Two-sided bounds for a Dirac particle in a Coulomb potential with a Gaussian well

In the continuum in three dimensions (ħ = c = 1, unit mass), the radial Dirac equations are G′ + κG/r = (1 + E − V)F and F′ − κF/r = (1 − E + V)G, with V = −0.6/r − 0.3e^(−0.05r²). The less singular solution is taken at r = 0. Bound the lowest level above −1 for κ = −1 (1s1/2), κ = −2 (2p3/2) and κ = 1 (2p1/2). Errors are relative to the binding energy 1 − E.

Bounds are rounded outwards (lower ones down, upper ones up). Errors come from the printed numbers.

Eliminating F shows that Q = ∫[(G′ + κG/r)²/(1 + E − V) + (1 − E + V)G²] dr vanishes on an eigenfunction. Its denominator is positive for E > −1, as V ≤ 0. Completing the square with any guess y(r) for −F/G gives Q ≥ ∫(1 + y²)(L − E)G² dr, where L = V + (1 − y² + y′ − 2κy/r)/(1 + y²). So E ≥ inf L. Since Q falls as E rises, any G with Q < 0 at a trial energy under 1 puts a level below it (Talman's minimax). Averages are taken in G². From a simple start, and with coefficients from convex optimization, each step adds the term that does best and can be rounded and proved in interval arithmetic, with near ties going to the shorter formula. A few of the others, picked by rank, are compared with it, using unrounded and uncertified optima. The tables give L at a few radii, the lower bound's error, and the time to round and prove it. Errors are measured from the middle of a validated node count's interval.

Take κ = −1 (1s1/2).
1. With y = 0.37, L = V + (0.8631 + 0.74/r)/1.1369 ≥ 0.522, tightest at r ≈ 1.2.
2. Adding r/√(25 + r²) removes 73% of the error. That gain would be 93% as large with e^(−0.2r) and 29% with r/(0.04 + r²). With y = 1/3 + 0.18r/√(25 + r²), y′ + 2y/r = 2/(3r) + 0.18(75 + 2r²)/(25 + r²)^(3/2) and L ≥ 0.5475, tightest at r ≈ 1.8.
3. Adding 1/(5 + r) removes 75% of the error. That gain would be 84% as large with r/(2 + r) and 48% with r/(0.05 + r). With y = −0.2 + 0.59r/√(25 + r²) + 2.695/(5 + r), y′ + 2y/r = −0.4/r + 0.59(75 + 2r²)/(25 + r²)^(3/2) + 2.695(10 + r)/(r(5 + r)²) and L ≥ 0.5545, tightest at r ≈ 0.57 and 2.3.
4. Adding r/(1 + r²) removes 51% of the error. That gain would be 99% as large with r e^(−r) and 37% with 1/(0.5 + r). With y = −0.5 + 0.808r/√(25 + r²) + 4.171/(5 + r) + 0.0218r/(1 + r²), y′ + 2y/r = −1/r + 0.808(75 + 2r²)/(25 + r²)^(3/2) + 4.171(10 + r)/(r(5 + r)²) + 0.0218(3 + r²)/(1 + r²)² and L ≥ 0.5557, tightest at r ≈ 0.90 and 2.6.
A node count gives 0.556865 < E < 0.556866.
step | L(0.2) | L(0.75) | L(1.6) | L(2.7) | L(5) | error | time
1 | 0.714 | 0.535 | 0.527 | 0.570 | 0.683 | 7.9% | 20 ms
2 | 0.5764 | 0.5596 | 0.5478 | 0.5557 | 0.6065 | 2.1% | 60 ms
3 | 0.5683 | 0.5550 | 0.5557 | 0.5553 | 0.5804 | 0.53% | 0.1 s
4 | 0.5562 | 0.5559 | 0.5567 | 0.5558 | 0.5738 | 0.26% | 0.3 s
G = r e^(−0.88r) has ⟨V⟩ ≈ −0.780814 and ⟨0.88²/(1.5603 − V)⟩ ≈ 0.341076, whose sum is below −0.4397, so E ≤ 0.5603 (0.78%). G = r^0.86 e^(−0.788r) has ⟨V⟩ ≈ −0.8011506 and ⟨(0.14/r + 0.788)²/(1.55748 − V)⟩ ≈ 0.3586238, whose sum is below −0.44252, so E ≤ 0.55748 (0.14%). The Schrödinger equation gives about 0.5892, rest mass included, which these bounds exclude even without the node count.

Take κ = −2 (2p3/2).
1. With y = 0.3, L = V + (0.91 + 1.2/r)/1.09 ≥ 0.81, tightest at r ≈ 3.0.
2. Adding r e^(−0.1r) removes 63% of the error. That gain would be 93% as large with r/(100 + r²). With y = 0.16 + 0.052r e^(−0.1r), y′ + 4y/r = 0.64/r + 0.0052(50 − r)e^(−0.1r) and L ≥ 0.832, tightest at r ≈ 2.5 and 14.
3. Adding 1/(5 + r) removes 62% of the error. That gain would be 78% as large with e^(−0.2r). With y = −0.29 + 0.132r e^(−0.1r) + 2.23/(5 + r), y′ + 4y/r = −1.16/r + 0.0132(50 − r)e^(−0.1r) + 2.23(20 + 3r)/(r(5 + r)²) and L ≥ 0.8401, tightest at r ≈ 2.6 and 9.8.
A node count gives 0.845004 < E < 0.845005.
step | L(1) | L(2.2) | L(3.6) | L(5.4) | L(9) | error | time
1 | 1.050 | 0.827 | 0.817 | 0.858 | 0.885 | 23% | 10 ms
2 | 0.867 | 0.834 | 0.840 | 0.859 | 0.850 | 8.4% | 60 ms
3 | 0.8538 | 0.8409 | 0.8433 | 0.8509 | 0.8412 | 3.2% | 0.2 s
G = r² e^(−0.65r) has ⟨V⟩ ≈ −0.3479048 and ⟨0.65²/(1.84588 − V)⟩ ≈ 0.1937843, whose sum is below −0.15412, so E ≤ 0.84588 (0.56%). G = r^2.26 e^(−0.734r) has ⟨V⟩ ≈ −0.3506800 and ⟨(0.26/r − 0.734)²/(1.84517 − V)⟩ ≈ 0.1958446, whose sum is below −0.15483, so E ≤ 0.84517 (0.11%).

Take κ = 1 (2p1/2).
1. With y = −0.4, L = V + (0.84 + 0.8/r)/1.16 ≥ 0.515, tightest at r ≈ 1.5.
2. Adding r/(0.5 + r) removes 94% of the error. That gain would be 96% as large with r/√(4 + r²). With y = −2.91 + 3.25r/(0.5 + r), y′ − 2y/r = 5.82/r − 6.5(1 + 4r)/(1 + 2r)² and L ≥ 0.789, tightest at r ≈ 2.8.
3. Adding r e^(−0.1r) removes 64% of the error. That gain would be 94% as large with r/(100 + r²). With y = −2.8 + 3.02r/(0.5 + r) + 0.041r e^(−0.1r), y′ − 2y/r = 5.6/r − 6.04(1 + 4r)/(1 + 2r)² − 0.0041(10 + r)e^(−0.1r) and L ≥ 0.801, tightest at r ≈ 2.7 and 13.
A node count gives 0.80778 < E < 0.80779.
step | L(0.5) | L(1.6) | L(2.9) | L(4.7) | L(8) | error | time
1 | 0.607 | 0.516 | 0.558 | 0.644 | 0.723 | 152% | 10 ms
2 | 0.810 | 0.811 | 0.790 | 0.820 | 0.855 | 9.8% | 0.1 s
3 | 0.8046 | 0.8065 | 0.8014 | 0.8159 | 0.8212 | 3.5% | 0.1 s
G = r² e^(−0.76r) has ⟨V⟩ ≈ −0.405798 and ⟨(3/r − 0.76)²/(1.81 − V)⟩ ≈ 0.215717, whose sum is below −0.19, so E ≤ 0.81 (1.2%). G = r^1.76 e^(−0.682r) has ⟨V⟩ ≈ −0.409607 and ⟨(2.76/r − 0.682)²/(1.8093 − V)⟩ ≈ 0.218816, whose sum is below −0.1907, so E ≤ 0.8093 (0.79%).

Without the node counts, the best bounds above put E(−2) − E(−1) between 0.2826 and 0.2895, and E(1) − E(−2) between −0.045 and −0.030, which fixes the sign of this spin–orbit splitting.